Delsarte–Yudin bounds for 65 particles on the sphere S² with the inverse-cube repulsion 1/r³

N = 65 classical particles lie on the unit sphere in ℝ³, and r is the chord between two. The energy E sums 1/r³ over all 2080 pairs, and E₀ is its minimum.

Bounds are rounded outwards (lower ones down, upper ones up). Gaps come from the printed bounds, and shares of the gap are rounded so that they add up.

With t = x·y = 1 − r²/2, a pair has f(t) = 1/(2 − 2t)^(3/2). The zonal polynomials of S² are P₁ = t, P₂ = (3t² − 1)/2, P₃ = (5t³ − 3t)/2, P₄ = (35t⁴ − 30t² + 3)/8, P₅ = (63t⁵ − 70t³ + 15t)/8, P₆ = (231t⁶ − 315t⁴ + 105t² − 5)/16, P₇ = (429t⁷ − 693t⁵ + 315t³ − 35t)/16, … By the addition theorem, each structure factor S_k = 1 + (2/65) Σ_pairs P_k(t) is a sum of squares. For h = Σ c_k P_k,
E = 2112.5 c₀ − 32.5 h(1) + Σ_pairs (f − h) + 32.5 Σ_(k≥1) c_k S_k,
so E₀ ≥ 2112.5 c₀ − 32.5 h(1) if h ≤ f and c₁, c₂, … ≥ 0.

Where should h touch f? The uniform moments are ⟨t^j⟩ = 0, 1/3, 0, 1/5, 0, 1/7, 0, 1/9, 0, … If S₁ to S_m vanished, a particle's 64 partners would have Σ t^j = 65⟨t^j⟩ − 1 = −1, 62/3, −1, 12, −1, 58/7, −1, 56/9, −1, … up to j = m. Rule m, the Gauss or Radau quadrature for these sums, puts w partners at each root t of a polynomial. As f's derivatives are nonnegative, its Hermite interpolant there is an h ≤ f. Each has c_k ≥ 0, and proves E₀ ≥ 32.5 Σ w f. The last column is the rule's own 1 + Σ w P_(m+1)(t), which no real configuration can make negative. The table skips some m, and its entries are calculated from the unrounded t and w.
m | polynomial | t (w) | f(t) | lower bound | S_(m+1)
1 | 64t + 1 | −0.016 (64) | 0.3454 | 718 | −31
2 | (t + 1)(189t − 59) | −1 (15.99), 0.312 (48.01) | 0.1250, 0.6198 | 1032 | −34
3 | 183t² + 6t − 59 | −0.584 (31.96), 0.552 (32.04) | 0.1773, 1.178 | 1410 | −23
4 | (t + 1)(295t² − 106t − 59) | −1 (7.1), −0.302 (32.73), 0.662 (24.17) | 0.1250, 0.2379, 1.796 | 1692 | −25
6 | (t + 1)(371t³ − 135t² − 159t + 27) | −1 (3.98), −0.584 (20.95), 0.158 (24.76), 0.790 (14.31) | 0.1250, 0.1774, 0.4575, 3.669 | 2211 | −19
7 | 343t⁴ + 28t³ − 282t² − 12t + 27 | −0.864 (11.06), −0.354 (20.74), 0.311 (20.78), 0.826 (11.43) | 0.1389, 0.2243, 0.6186, 4.855 | 2422 | −15
10 | (t + 1)(1617t⁵ − 483t⁴ − 1470t³ + 322t² + 245t − 23) | −1 (1.75), −0.809 (10.04), −0.411 (15.26), 0.088 (16.43), 0.556 (13.31), 0.876 (7.2) | 0.1250, 0.1453, 0.2109, 0.4059, 1.193, 8.069 | 2781 | −12
13 | degree 7 | −0.954 (3.77), −0.768 (8.2), −0.463 (11.36), −0.087 (12.75), 0.302 (12.19), 0.644 (9.79), 0.889 (5.94) | 0.1294, 0.1504, 0.1998, 0.3119, 0.6057, 1.664, 9.573 | 2877.4 | −0.92
14 | degree 8 | −1 (0.51), −0.933 (4.04), …, 0.306 (12.05), 0.645 (9.73), 0.889 (5.93) | 0.1250, 0.1316, …, 0.6109, 1.672, 9.587 | 2878.0 | 12
At m = 15, the rule has a root outside (−1, 1). Rule 14 has S₁₆ = 7.3, S₁₇ = −8.4, S₁₈ = 1.6, S₁₉ = −1.0, S₂₀ = 0.73.

For an explicit h of degree 6, round the nodes to −1, −0.6, −0.6, 0.2, 0.2, 0.8, 0.8 (doubled where h is tangent). Calculated unrounded and shown to 4 decimals, f's divided differences are
order 0: 0.125, 0.1747, 0.1747, 0.4941, 0.4941, 3.9528, 3.9528
order 1: 0.1242, 0.1638, 0.3993, 0.9264, 5.7646, 29.6464
order 2: 0.0989, 0.2944, 0.659, 8.0635, 39.803
order 3: 0.1629, 0.4558, 5.289, 52.8991
order 4: 0.244, 3.4523, 34.0072
order 5: 1.7824, 21.8249
order 6: 11.1348
h = 0.125 + 0.1242(t + 1) + 0.0989(t + 1)(t + 0.6) + 0.1629(t + 1)(t + 0.6)² + 0.244(t + 1)(t + 0.6)²(t − 0.2) + 1.7824(t + 1)(t + 0.6)²(t − 0.2)² + 11.1348(t + 1)(t + 0.6)²(t − 0.2)²(t − 0.8)
= 0.247 + 1.2901t + 1.0761t² − 6.4391t³ − 4.5647t⁴ + 12.9171t⁵ + 11.1348t⁶
= 1.2835 + 2.9625 P₁ + 3.4112 P₂ + 3.1653 P₃ + 2.4272 P₄ + 1.6403 P₅ + 0.7712 P₆.
Here f − h = (t + 1)(t + 0.6)²(t − 0.2)²(t − 0.8)² f⁽⁷⁾(ξ)/5040 ≥ 0, h(1) = 15.661 and E₀ ≥ 2202.

Rule 14 violates S₁₇ ≥ 0. Linear programs go further, with h ≤ f proved in interval arithmetic.
degree | k > 14 held at S_k ≈ 0 | nearest shells t (w) with w ≥ 0.01, uncertified | lower bound | next S_k ≤ −0.002 (k ≤ 38) | seconds
17 | 17 | 0.313 (11.72), 0.646 (9.65), 0.889 (5.92) | 2878.7 | S₁₈ = −3.9 | 0.1
18 | 17, 18 | 0.319 (11.28), 0.647 (9.58), 0.889 (5.91) | 2879.0 | S₁₉ = −6.2 | 0.1
19 | 17, 18, 19 | 0.365 (8), 0.652 (9.23), 0.89 (5.87) | 2880.8 | S₂₀ = −3.9 | 0.09
20 | 17, 18, 19, 20 | 0.412 (5.06), 0.655 (8.98), 0.89 (5.86) | 2881.3 | S₂₁ = −5.7 | 0.1
38 | 17, 18, 19, 20, 21, 22, 23, 24, 25, 28, 33, 34, 35, 36, 37, 38 | 0.588 (5.22), 0.686 (5.19), 0.891 (5.76) | 2884.6 | – | 0.3

The best of 1000 numerical descents has, numerically, the point group C2, 33 kinds of site and the Delaunay coordinations 5 (×12), 6 (×53), with t from −0.995 to 0.909. Its verified energy gives 2884.6 ≤ E₀ ≤ 2903.2. Relative to the upper bound, the gap is 75% at degree 1, 64% at 2, 51% at 3, 42% at 4, 24% at 6, 17% at 7, 4.2% at 10, 0.89% at 13, 0.87% at 14, 0.84% at 17, 0.83% at 18, 0.77% at 19, 0.75% at 20 and 0.64% at 38.

Of the remaining gap of 18.6, Σ (f − h) supplies 55.4% (all shares are uncertified, and from unrounded values). Here the trial's pairs are assigned to the relaxed optimum's nearest shell in t, for the first 7 of 15:
r | partners, relaxed | partners, trial | share of gap
0.468 | 5.76 | 5.94 | 44.0%
0.793 | 5.19 | 5.17 | 1.8%
0.907 | 5.22 | 4.68 | 0.1%
1.037 | 0.14 | 1.48 | under 0.1%
1.169 | 8.92 | 7.63 | 0.1%
1.296 | 3.97 | 4.43 | under 0.1%
1.414 | 1.75 | 2.55 | under 0.1%
The S_k supply 44.6%, with 23.5% from those that the next table leaves out. Forbidding P_k at degree 38 adds the last column to the relative gap. A 0 means zero within the solvers' tolerance.
k | c_k | relaxed S_k | trial S_k | share of gap | loss
1 | 5.22 | 0 | 2.2×10⁻⁷ | under 0.1% | 87%
2 | 6.82 | 0 | 0.00021 | 0.2% | 71%
10 | 1.32 | 0 | 0.030 | 6.9% | 5.3%
12 | 0.333 | 0 | 0.032 | 1.9% | 1.4%
13 | 0.124 | 0 | 0.27 | 5.8% | 0.36%
14 | 0 | 2.5 | 4.0 | 0% | 0
15 | 0 | 9.5 | 6.1 | 0% | 0
16 | 0 | 0.69 | 1.3 | 0% | 0
17 | 0.0511 | 0 | 0.31 | 2.8% | 0.13%
19 | 0.0792 | 0 | 0.25 | 3.5% | 0.099%

No slack term can exceed the gap, so a ground state has every r ≥ 0.27 (by interval bounds on the last f − h; the trial's least is 0.426) and S₁ ≤ 18.6/(32.5c₁) ≤ 0.11, or |Σx| ≤ 2.7.